Free energy of the spin-½ Heisenberg antiferromagnet on the PtS net with two types of bond at T = 4

The infinite PtS net has sites A, B, C and D in each cell (x,y,z). With a bare letter meaning cell 0, the bonds of type 1 are the translates of A–B, A–B(−1,0,0), A–D(0,0,−1) and A–D(−1,0,−1); those of type 2 are the translates of B–C, B–C(0,−1,0), C–D and C–D(0,1,0). Each site has Pauli matrices σ = (X, Y, Z), and H is the sum of σᵢ·σⱼ over bonds of type 1 and (1/4) σᵢ·σⱼ over bonds of type 2. Bound f = −T ln tr e^(−H/T) per site.

Bounds are rounded outwards (lower ones down, upper ones up). Gaps and their scale Δ come from the printed numbers, and Δ is rounded up.

Cover the lattice with copies of a tile of N sites. The product of their Gibbs states gives Nf ≤ −T ln tr e^(−H_tile/T) + ⟨cut bonds⟩ (Gibbs–Bogoliubov). For a lower bound, put bonds related by H's symmetries in one class, and divide each coupling in the tile by the share of its class that the tiles keep. H is then the mean of that tiling's symmetric images, and as f is concave in H, Nf is at least the scaled tile's free energy.

The tile 1 = D(0,0,−1), 2 = A, 3 = B, 4 = C has these levels.
total spin 0: (−9 − 2√21)/4, (−9 + 2√21)/4
total spin 1: the characteristic polynomial has the factor 64E³ + 144E² − 404E − 37, and the levels are −3.850, −0.089, 1.689
total spin 2: 9/4
With them unrounded, the trace is e^(1.135) + 3e^(0.9626) + 3e^(0.022) + e^(−0.010) + 3e^(−0.422) + 5e^(−9/16) ≈ 19.84, and the cut bonds average zero, so f ≤ −2.9877. Scaling 1–2, 2–3 by 2 and 3–4 by 4 makes the trace e^(2.57288) + 3e^(1.87457) + 3e^(0.1768) + e^(−0.073) + 3e^(−0.8014) + 5e^(−5/4) ≈ 39.946, so f ≥ −3.6876.

These are the bounds from the tiles found to keep the most squared coupling, with times that leave out that search.
N | bonds kept | f ≥ | f ≤ | time
4 | 3 of 8 | −3.6876 | −2.9877 | 0.01 s
8 | 8 of 16 | −3.4112 | −3.0861 | 0.02 s
12 | 13 of 24 | −3.3526 | −3.1161 | 2 s

Now order the sites by z, then y, then x, then letter. Give each a shield, a few earlier sites, and let h be its bonds to earlier sites. By strong subadditivity, f is at least the mean over sites of ⟨h⟩ − T[S(site and shield) − S(shield)]. Each term alone is at least −T ln λmax(R), where R is e^(−h/T) traced over the site.
A has the earlier neighbours B(−1,0,0), D(0,0,−1), D(−1,0,−1), and R has eigenvalues 2.227 (×4), 3.208 (×4). Its shield then grows by D(1,0,−1), C(0,−1,0), D(2,0,−1).
B has the earlier neighbours A, C(0,−1,0), and R has eigenvalues 2.133, 2.275 (×3). Its shield then grows by D(1,0,−1), D(0,0,−1), D(2,0,−1), C(1,−1,0).
C has the earlier neighbour B, and R = 2.012. Its shield then grows by D(0,1,−1), D(−1,0,0), D(1,1,−1), D(−1,1,−1), C(0,−1,0).
D has the earlier neighbours C, C(0,−1,0), and R has eigenvalues 2.000, 2.033 (×3). Its shield then grows by D(−1,0,0), C(1,−1,0), D(−2,0,0), C(2,−1,0).
So −ln(3.208 × 2.275 × 2.012 × 2.033) gives f ≥ −3.40. The Markov entropy decomposition instead minimizes that mean over density matrices that agree wherever their images under H's symmetries overlap, with shields grown to k sites. Its gap to the best tiling's f ≤ −3.1161 is given relative to Δ = 0.444, the most that the best lower bound lets f lie below −T ln 2.
k | unknown averages | f ≥ | gap/Δ | time
1 | 11 | −3.3782 | 59% | 0.2 s
2 | 13 | −3.3782 | 59% | 0.2 s
3 | 29 | −3.2779 | 36% | 0.2 s
4 | 100 | −3.2248 | 24% | 0.5 s
5 | 363 | −3.2195 | 23% | 2 s
6 | 1373 | −3.2159 | 22% | 18 s

These are some uncertified averages in the density matrices that attain those bounds, with a dash where none of them holds the sites.
average | k = 1 | k = 2 | k = 6
⟨XX⟩ on A, B | −0.372 | −0.372 | −0.284
⟨XX⟩ on B, C | −0.089 | −0.089 | −0.067
⟨ZZ⟩ on B(−1,0,0), D(0,0,−1) | 0.333 | 0.333 | 0.063
⟨ZZ⟩ on B(−1,0,0), D(−1,0,−1) | 0.333 | 0.333 | 0.110
⟨ZZ⟩ on D(0,0,−1), D(−1,0,−1) | 0.333 | 0.333 | 0.064
⟨ZZ⟩ on A, C(0,−1,0) | 0.150 | 0.150 | 0.021
⟨ZZ⟩ on C, D(0,1,−1) | – | 0 | −0.018
⟨ZZ⟩ on B, D(0,1,−1) | – | 0 | 0.149
⟨ZZ⟩ on C, C(0,−1,0) | 0.333 | 0.333 | 0.010

With translations as the only lattice symmetry, k = 4 gives −3.2273. For comparison, the high-temperature series −T ln 2 − (51/32)T⁻¹ − (65/64)T⁻² + (835/512)T⁻³ is no bound. It is set beside the bounds on f here.
T | k = 4 ≥ | tiles ≤ | series
16 | −11.197 | −11.172 | −11.194
8 | −5.764 | −5.714 | −5.757
4 | −3.225 | −3.116 | −3.209
2 | −2.250 | −2.016 | −2.233
1 | −1.995 | −1.617 | −1.672